Free energy of the Ising model with three-spin terms on the stacked triangular lattice

The infinite stacked triangular lattice has a site at each integer (x,y,z). Bonds join sites that differ by (1,0,0), (0,1,0), (0,0,1) or (1,−1,0). Each site has a spin + or −, and δᵢⱼ is 1 for equal spins and 0 otherwise. Likewise uᵢ = 1 marks a + spin, and tᵢⱼₖ = 1 three spins whose product is +. The Boltzmann weight has a factor (4/3)^δᵢⱼ for each bond and 4^(tᵢⱼₖ) for each triangle of bonds. Z sums these weights on a box of N sites with free boundaries. Bound p = lim (ln Z)/N, which is −βf per site.

Bounds are rounded outwards (lower ones down, upper ones up). Gaps and percentages come from the printed numbers, unless stated otherwise.

Give the states +, − independent probabilities (1, 0) on every site. By Gibbs–Bogoliubov, p is at least any state's entropy plus its mean log weight, here 0 + 4 ln(4/3) + 2 ln 4, so p ≥ 3.9233.

Order the sites by z, then y, then x, and write the weight as a product of one factor W per site, which depends on that site and on a few earlier ones, its shield. Summing over the last site turns its W into a number R(shield), and so on backwards, so each site multiplies Z by between min R and max R. Moving a positive factor from some sites in one W to their translates in another leaves p unchanged, and can make R more even. Site 0 is the origin, and its shield is the first k of 1, 2, … = (−1,0,0), (1,−1,0), (0,−1,0), (0,0,−1), (2,−1,0), (0,1,−1), (−1,1,−1), (1,0,−1), (−1,2,−1), (1,1,−1), (0,2,−1), (−2,0,0), (3,−1,0), (−2,2,−1).

With nothing moved, only the sites that interact with site 0 matter.
W = (4/3)^(δ₀₁ + δ₀₂ + δ₀₃ + δ₀₄) · 4^(t₀₁₃ + t₀₂₃), so R(++++) = 4096/81 + 1 = 4177/81, R(+++−) = R(−−+−) = 1060/27, R(++−+) = R(−−−+) = 640/27, R(++−−) = R(−−++) = 272/9, R(+−+−) = R(+−−+) = R(−++−) = R(−+−+) = 2×64/9 = 128/9, R(−−−−) = 1552/81, and otherwise R = 400/27.
Hence 128/9 ≤ e^p ≤ 4177/81, and 2.654 ≤ p ≤ 3.943.

At k = 5, move factors from 1,2 to 0,5; 3 to 0 and 1,2,3 to 0,5,2.
W = (4/3)^(δ₀₁ + δ₀₂ + δ₀₃ + δ₀₄) · 4^(t₀₁₃ + t₀₂₃) · (3/2)^(δ₀₅ − δ₁₂) · (5/4)^(t₀₂₅ − t₁₂₃ + u₀ − u₃). The 32 sums run from R(−−+++) = 1.42 + 15.17 = 16.59 to R(+++++) = 50.5679 + 0.4267 ≈ 50.99.
Hence, rounding outwards, 16.59 ≤ e^p ≤ 51.00, and 2.808 ≤ p ≤ 3.932.

Next, arbitrary moved factors are optimized for each side separately, the lower one by a local search. The upper bound is then the Markov entropy decomposition, which replaces the entropy per site by that of a site given its shield. The upper bound's optimization stalled at k = 14. Gaps are relative to Δ = p − 2.6548, the gain over uniformly random states, which is 1.27 at the midpoint of the best bounds.
k | shield states | p ≥ | p ≤ | gap/Δ | time
4 | 16 | 3.92334 | 3.92364 | 0.024% | 0.3 s
5 | 32 | 3.9233423 | 3.9233492 | 0.00054% | 0.3 s
6 | 64 | 3.9233423 | 3.9233478 | 0.00043% | 0.3 s
7 | 128 | 3.9233423 | 3.9233460 | 0.00029% | 0.4 s
8 | 256 | 3.9233423 | 3.9233444 | 0.00017% | 0.5 s
10 | 1,024 | 3.9233423 | 3.9233441 | 0.00014% | 2 s
12 | 4,096 | 3.9233423 | 3.9233439 | 0.00013% | 8 s
14 | 16,384 | 3.9233423 | 3.9233439 | 0.00013% | 29 s

Adding (2,−1,0) at k = 5 divides the gap by 43, while adding (0,1,−1) at k = 6 removes 20% of it. At k = 8, the upper bound is 3.943 with nothing moved, 3.92993 with one-site factors, 3.923498 with pairs, 3.9233445 with triples and 3.9233444 with four-site factors, as with all factors. Leaving one site that doesn't interact with site 0 out of the k = 8 shield raises the unrounded upper bound by these shares of Δ: (2,−1,0) 0.013%, (0,1,−1) under 0.001%, (−1,1,−1) under 0.001%, (1,0,−1) under 0.001%.

The local distribution that attains the k = 14 upper bound has, uncertified, ⟨δᵢⱼ⟩ = 1.000 and ⟨tᵢⱼₖ⟩ = 1.000, against 1.000 and 1.000 in the product state.